Ising model on the tetragonal lattice of chains, with J₁, J₂, J₃ and J₄

The infinite tetragonal lattice of chains consists of the integer points (x, y, z), with metric R² = 3x² + 3y² + z². Each site has a spin σ = ±1, and H = Σ J σᵢσⱼ, counting each pair once, with couplings labelled by symmetry class.

class | R² | example | pairs per site
1 | 1 | (0,0,0) to (0,0,1) | 1
2 | 3 | (0,0,0) to (1,0,0) | 2
3 | 4 | (0,0,0) to (1,0,1), Δz = ±1 | 4
4 | 6 | (0,0,0) to (1,1,0) | 2

Bound the ground-state energy per site, E₀, for (J₁, J₂, J₃, J₄) = (3, −2, 1, 3), (−4, 1, −1, 1) and (−4, 4, 2, 3).

With spatial averages C = ⟨σᵢσⱼ⟩, the energy per site is E = J₁C₁ + 2J₂C₂ + 4J₃C₃ + 2J₄C₄. An inequality that holds in every state of a small cluster can be averaged over all the cluster's symmetry images. That makes it a linear constraint on these moments in any configuration, periodic or not. Below, a, b, c, … are the values on a cluster's sites, in order, and brackets give the classes of their pairs. Each step adds a constraint that the last optimum violates, and minimizes E again. The steps were picked from a wider search, with the final certificate known.

For (3, −2, 1, 3), E = 3C₁ − 4C₂ + 4C₃ + 6C₄. Term by term, E ≥ −17 at the moments (C₁, C₂, C₃, C₄) = (−1, 1, −1, −1).
On the right triangle a (0,0,0), b (1,0,0), c (0,1,0) [ab, ac in class 2; bc in 4], ⟨(b+c−a)²⟩ = 3 − 4C₂ + 2C₄ ≥ 1, as the sum is odd, so L₁ = 1 − 2C₂ + C₄ ≥ 0. It was −2 at the last optimum; now linear programming gives E ≥ −13 at (−1, 0, −1, −1).
On the triangle a (1,0,0), b (0,1,0), c (0,0,1) [ac, bc in 3; ab in 4], (a+b+c)² ≥ 1 gives L₂ = 1 + 2C₃ + C₄ ≥ 0. It was −2; now E ≥ −9 at (−1, 0, 0, −1).
The certificate is E + 9 = 2L₁ + 2L₂ + 3(1 + C₁) + 2(1 + C₄), in which no term is negative. From above, a search of periodic cells suggests σ = −1 only where y + z ≡ 0 mod 2 (2-site cell). Per cell 2 of 2, 2 of 4, 4 of 8 and 4 of 4 pairs are antiparallel, which matches the optimum, so E₀ = −9.
Relative to the ordering energy (a uniformly random configuration’s energy minus this one’s), 9, the gap went 89%, 44%, 0, and dropping one constraint reopens it to 44% (L₁) or 44% (L₂). For general couplings the multipliers are −J₂ on L₁, 2J₃ on L₂, J₁ on (1 + C₁) and J₂ − 2J₃ + 2J₄ on (1 + C₄). Varying J₃ alone, the proof holds for 0 ≤ J₃ ≤ 2. Above 2 the structure is beaten by σ = −1 only where z ≡ 0 mod 2 (2-site cell), with moments (−1, 1, −1, 1).

For (−4, 1, −1, 1), E = −4C₁ + 2C₂ − 4C₃ + 2C₄. With L₁ and L₂, E ≥ −12 at (1, −1, 1, −1).
On (0,0,0), (1,0,0), (0,0,1) [ac in 1; ab in 2; bc in 3], (a+b−c)² ≥ 1 gives L₃ = 1 − C₁ + C₂ − C₃ ≥ 0. It was −2; now E ≥ −6 at (1, 0, 0, −1).
The certificate is E + 6 = L₁ + 4L₃ + (1 + C₄). Take σ = −1 only where y ≡ 0 mod 2 (2-site cell). Per cell 0 of 2, 2 of 4, 4 of 8 and 4 of 4 pairs are antiparallel, which matches the optimum, so E₀ = −6.
Relative to the ordering energy, 6, the gap went 100%, 0, and dropping one constraint reopens it to 33% (L₁) or 100% (L₃). The simpler choice of σ = +1 everywhere has moments (1, 1, 1, 1), so the certificate's nonzero term is 1 + C₄ = 2, and it lies 2 above the lower bound.

For (−4, 4, 2, 3), E = −4C₁ + 8C₂ + 8C₃ + 6C₄. With L₁ to L₃, E ≥ −14 at (1, −1, −1, 1).
The certificate is E + 14 = 6L₂ + 4L₃ + 4(1 + C₂). Take σ = −1 only where x + y ≡ 0 mod 2 (2-site cell). Per cell 0 of 2, 4 of 4, 8 of 8 and 0 of 4 pairs are antiparallel, which matches the optimum, so E₀ = −14.
Relative to the ordering energy, 14, dropping one constraint reopens the gap to 86% (L₂) or 29% (L₃). For general couplings the multipliers are 2J₄ on L₂, 4J₄ − 4J₃ on L₃, 4J₃ − J₁ − 4J₄ on (1 − C₁) and 2J₂ + 4J₃ − 4J₄ on (1 + C₂). Varying J₃ alone, the proof holds for 2 ≤ J₃ ≤ 3.

The searches whose results were kept took under 0.01 s, with candidate clusters and inequalities already listed.